Casimir bounds for Fe₅ as a bow tie

All 5 sites are Fe³⁺ (s = 5/2). H = Σ J Sᵢ·Sⱼ over 6 bonds (model values, cm⁻¹):
J = 50 on 1–2, 1–3, 1–4, 1–5
J = 30 on 2–3, 4–5
Bound E₀, the lowest of its 7776 energies, by splitting H into solvable pieces.

Bounds are rounded outwards (lower ones down, upper ones up). Gaps, the slack and its shares come from the printed numbers.

If H is a sum of pieces, E₀ is at least the sum of their lowest eigenvalues. S(A) sums the spins on the sites A, so S(A)² = Σ s(s+1) + 2Σ Sᵢ·Sⱼ. Two such spins of sizes a and b, coupled to c (written a ⊗ b → c), have S(A)·S(B) = [c(c+1) − a(a+1) − b(b+1)]/2. Images are under the 8 symmetries generated by (4 5), (2 3) and (2 4)(3 5).

Minimizing each bond, E₀ ≥ −4×50×(5/2)×(5/2 + 1) − 2×30×(5/2)×(5/2 + 1) = −2275. That would need S₁·S(2,3,4,5) = −4×8.75 = −35, below its minimum −27.5.

A star is a site with some of its neighbours. A linear program shares the couplings among stars:
  35 S₁·S(2,3,4,5) ≥ −35×(5/2)×(10 + 1) = −962.5
  15 S₂·S(1,3) ≥ −15×(5/2)×(5 + 1) = −225; likewise S₃·S(1,2), S₄·S(1,5) and S₅·S(1,4)
Pairs in several pieces get their full J: 35 + 15 = 50 on 1–2; 2×15 = 30 on 2–3 (and pairs equivalent by symmetry). So E₀ ≥ −962.5 − 4×225 = −1862.5. No weights do better: ⟨Sᵢ·Sⱼ⟩ = −6.875 on 1–2, 1–3, 1–4, 1–5; −8.125 on 2–3, 4–5 obeys all such inequalities at this energy. But it makes S(1,2,3)² = 26.25 + 2×(−2×6.875 − 8.125) = −17.5, below its minimum 0.75.

Adding triangles:
  20 S₁·S(2,3,4,5) ≥ −20×(5/2)×(10 + 1) = −550
  15 S(1,2,3)² ≥ 15×(1/2)×(3/2) = 11.25; likewise S(1,4,5)²
Pairs in several pieces get their full J: 30 + 20 = 50 on 1–2 (and pairs equivalent by symmetry). Subtract the squares' s(s+1) terms, 90×8.75 = 787.5. So E₀ ≥ −550 + 2×11.25 − 787.5 = −1315.

S(A)², S(B)² and S(A)·S(B) commute, so mixed pieces are solvable too, bonded or not:
  50 S₁·S(2,3,4,5) + (90/11) S(2,3,4,5)² is least at 5/2 ⊗ 7 → 9/2: 50×(−20) + (90/11)×56 = −5960/11
  −(180/11) S(2,3)·S(4,5) + (75/11) S(2,3)² + (75/11) S(4,5)² is least at 5 ⊗ 5 → 10: −(180/11)×25 + (75/11)×30 + (75/11)×30 = 0
Pairs in several pieces get their full J: 180/11 + 150/11 = 30 on 2–3; 180/11 − 180/11 = 0 on 2–4. Subtract the squares' s(s+1) terms, 60×(35/4) = 525. So E₀ ≥ −5960/11 − 525 = −11735/11.

Any state's mean energy bounds E₀ from above. A collinear state with 2, 3, 4, 5 down frustrates 2–3, 4–5 and gives −4×312.5 + 2×187.5 = −875. In a coupled state Sᵢ acts as gᵢS(A) (projection theorem), with g = 1 at first. Joining A to B adds the energy K times the product S(A)·S(B), where K = Σ J gᵢgⱼ over the bonds between them:
  S₄ with S₅, 5/2 ⊗ 5/2 → 4: product (20 − 8.75 − 8.75)/2 = 1.25, K = 30, energy 37.5; g scales by 1/2 and 1/2.
  S₂ with S₃, 5/2 ⊗ 5/2 → 4: product (20 − 8.75 − 8.75)/2 = 1.25, K = 30, energy 37.5; g scales by 1/2 and 1/2.
  S(2,3) with S(4,5), 4 ⊗ 4 → 8: product (72 − 20 − 20)/2 = 16, K = 0, energy 0; g scales by 1/2 and 1/2.
  S₁ with S(2,3,4,5), 5/2 ⊗ 8 → 11/2: product (35.75 − 8.75 − 72)/2 = −22.5, K = 4×50×(1/4) = 50, energy −1125.
So E₀ ≤ 2×37.5 − 1125 = −1050, with S = 11/2.

method | certified E₀ | relative gap to −1050.0
6 bonds | ≥ −2275.0 | 117%
+ 15 stars | ≥ −1862.5 | 77%
+ 2 triangles | ≥ −1315.0 | 25%
2 pieces as above | ≥ −1066.9 | 1.6%
SDP, ⟨O†O⟩ ≥ 0 for O linear in the spins (3 moments, <0.1 s) | ≥ −1254.2 | 19%
SDP, O quadratic (16 moments, <0.1 s) | ≥ −1059.9 | 0.94%
collinear | ≤ −875.0 | 17%
coupled | ≤ −1050.0 | 0
diagonalization (blocks ≤ 120, <0.1 s) | −1050.001 to −1049.999 | <0.001%

Uncertified ⟨Sᵢ·Sⱼ⟩, averaged over images, in the ground state (coupled state in brackets): −5.62 (−5.63) on 1–2, 1.25 (1.25) on 2–3. The last split's slack, −1050 + 1066.9 = 16.9, divides among its pieces by how far their means in that state (from unrounded correlations) exceed their minima:
piece | mean | minimum | share with images
−(180/11) S(2,3)·S(4,5) + (75/11) S(2,3)² + (75/11) S(4,5)² | 10.9 | 0 | 64%
50 S₁·S(2,3,4,5) + (90/11) S(2,3,4,5)² | −535.9 | −5960/11 | 35%
Rounding makes the shares total 99%.

Diagonalization finds S = 11/2 for the ground state. It puts other total spins, led by 9/2, above −1045.01, so at least 4.99 cm⁻¹ higher.